Replacing the long-range repulsion in a 10-dot piece of the square lattice by a short-range lower bound

The dots, with one orbital each, lie on a square grid:

 1   2   3
 4   5   6   7
 8       9  10

The 12 nearest-neighbour bonds are 1–2–3, 4–5–6–7, 9–10, 1–4, 2–5, 3–6, 4–8, 6–9 and 7–10. The Hamiltonian is H = −t Σ hᵢⱼ + U Σ nᵢ↑nᵢ↓ + Σ Vᵢⱼnᵢnⱼ, where hᵢⱼ = Σσ (c†ᵢσ cⱼσ + h.c.) hops along a bond. Here t = 1 and U = 12, so energies are in units of t. The last sum has each pair of dots once. At r spacings apart, Vᵢⱼ is 3/r rounded to 0.01.

E₀ is the lowest energy of this finite extended Hubbard model with four electrons. How much of the repulsion can a short-range model keep, while staying below it as an operator?

Bounds are rounded outwards (lower ones down, upper ones up), and the uniform repulsion W is rounded down. Errors come from the printed numbers.

Up to one-body terms the repulsion is ½Σᵢⱼ Vᵢⱼnᵢnⱼ, with Vᵢᵢ = U. Some of its rows are:
dot 1: 12.00, 3.00, 1.50, 3.00, 2.12, 1.34, 0.95, 1.50, 1.06, 0.83
dot 2: 3.00, 12.00, 3.00, 2.12, 3.00, 2.12, 1.34, 1.34, 1.34, 1.06
dot 3: 1.50, 3.00, 12.00, 1.34, 2.12, 3.00, 2.12, 1.06, 1.50, 1.34
dot 4: 3.00, 2.12, 1.34, 12.00, 3.00, 1.50, 1.00, 3.00, 1.34, 0.95
dot 5: 2.12, 3.00, 2.12, 3.00, 12.00, 3.00, 1.50, 2.12, 2.12, 1.34
dot 6: 1.34, 2.12, 3.00, 1.50, 3.00, 12.00, 3.00, 1.34, 3.00, 2.12
dot 7: 0.95, 1.34, 2.12, 1.00, 1.50, 3.00, 12.00, 0.95, 2.12, 3.00
dot 8: 1.50, 1.34, 1.06, 3.00, 2.12, 1.34, 0.95, 12.00, 1.50, 1.00

Put xᵢ = nᵢ − ρᵢ, with ρ = (0.51, 0.37, 0.28, 0.38, 0.17, 0.38, 0.41, 0.6, 0.33, 0.57) rounded from the density of H's numerical ground state and adjusted so that Σxᵢ = 0; all eigenvalues below are on such neutral vectors. If V − W is positive semidefinite on them, dropping ½x·(V − W)x can only lower the energy. This is Onsager's argument, and it leaves the repulsion W and a one-body potential. The simpler model's ground state, tried in the full H, also gives an upper bound. A uniform on-site W can be as large as V's least eigenvalue, 7.769, whose charge pattern is (0.26, −0.42, 0.29, −0.35, 0.47, −0.50, 0.18, 0.04, 0.15, −0.13). With W = 7.76, the dropped term's mean in H's numerical ground state is spread over V's eigenvectors as follows.

eigenvalue v | ⟨x²⟩ along it | ½(v − 7.76)⟨x²⟩
7.769 | 0.3381 | 0.002
8.091 | 0.4380 | 0.072
8.564 | 0.3442 | 0.138
8.981 | 0.2886 | 0.176
9.418 | 0.2771 | 0.230
10.092 | 0.2273 | 0.265
10.636 | 0.2049 | 0.295
12.362 | 0.1380 | 0.318
15.086 | 0.0590 | 0.216

A small semidefinite program then chooses, for each of three ranges, a W that is positive semidefinite on neutral vectors and makes that mean nearly least, and V − W ⪰ 0 is checked exactly after rounding. The longest-ranged W is not shown. The table has each entry where some W isn't 0.

dot or pair | V | W on-site | W up to one bond
1 | 12.00 | 9.17 | 9.89
2 | 12.00 | 6.77 | 9.09
3 | 12.00 | 9.11 | 9.59
4 | 12.00 | 7.10 | 10.00
5 | 12.00 | 8.21 | 8.61
6 | 12.00 | 6.96 | 8.78
7 | 12.00 | 8.45 | 9.03
8 | 12.00 | 9.84 | 10.33
9 | 12.00 | 7.99 | 9.67
10 | 12.00 | 8.32 | 10.20
1–2 | 3.00 | 0 | 0.84
1–4 | 3.00 | 0 | 1.05
2–3 | 3.00 | 0 | 1.00
2–5 | 3.00 | 0 | 0.46
3–6 | 3.00 | 0 | 0.57
4–5 | 3.00 | 0 | 0.73
4–8 | 3.00 | 0 | 1.44
5–6 | 3.00 | 0 | 0.55
6–7 | 3.00 | 0 | 0.23
6–9 | 3.00 | 0 | 0.58
7–10 | 3.00 | 0 | 0.85
9–10 | 3.00 | 0 | 1.12

Each interacting model's energy is certified by Cholesky factorization in every spin sector, in about 0.3 s. The best determinant found, which breaks spin symmetry with |n↑ − n↓| up to 0.81, gives 3.342, which is 0.684 above the last row's upper bound. Errors are measured from that bound, as shares of this correlation energy.

W | largest eigenvalue of V − W | dropped term's mean in H's state | Σ⟨nᵢ↑nᵢ↓⟩ in the simpler model | E₀ ≥ | E₀ ≤ | lower bound's error
none (Hartree) | 15.09 | 10.695 | 0.49 | −11.085 | 8.468 | 2009%
uniform on-site | 7.33 | 1.712 | 0.06 | 0.739 | 2.919 | 281%
on-site | 7.05 | 1.224 | 0.05 | 1.274 | 2.856 | 202%
up to one bond | 3.98 | 0.467 | 0.04 | 2.157 | 2.695 | 73%
up to two bonds | 1.20 | 0.145 | 0.04 | 2.506 | 2.664 | 22%
all of V | 0.00 | 0.000 | 0.03 | 2.657 | 2.658 | –

Cutting V off in the fluctuations x, while keeping the one-body potential, isn't safe. Taking U alone or U and the bonds' Vᵢⱼ as W leaves least eigenvalues of −4.23 and −3.52 in V − W, and gives energies of about 5.619 and 2.629, the first of which is above E₀.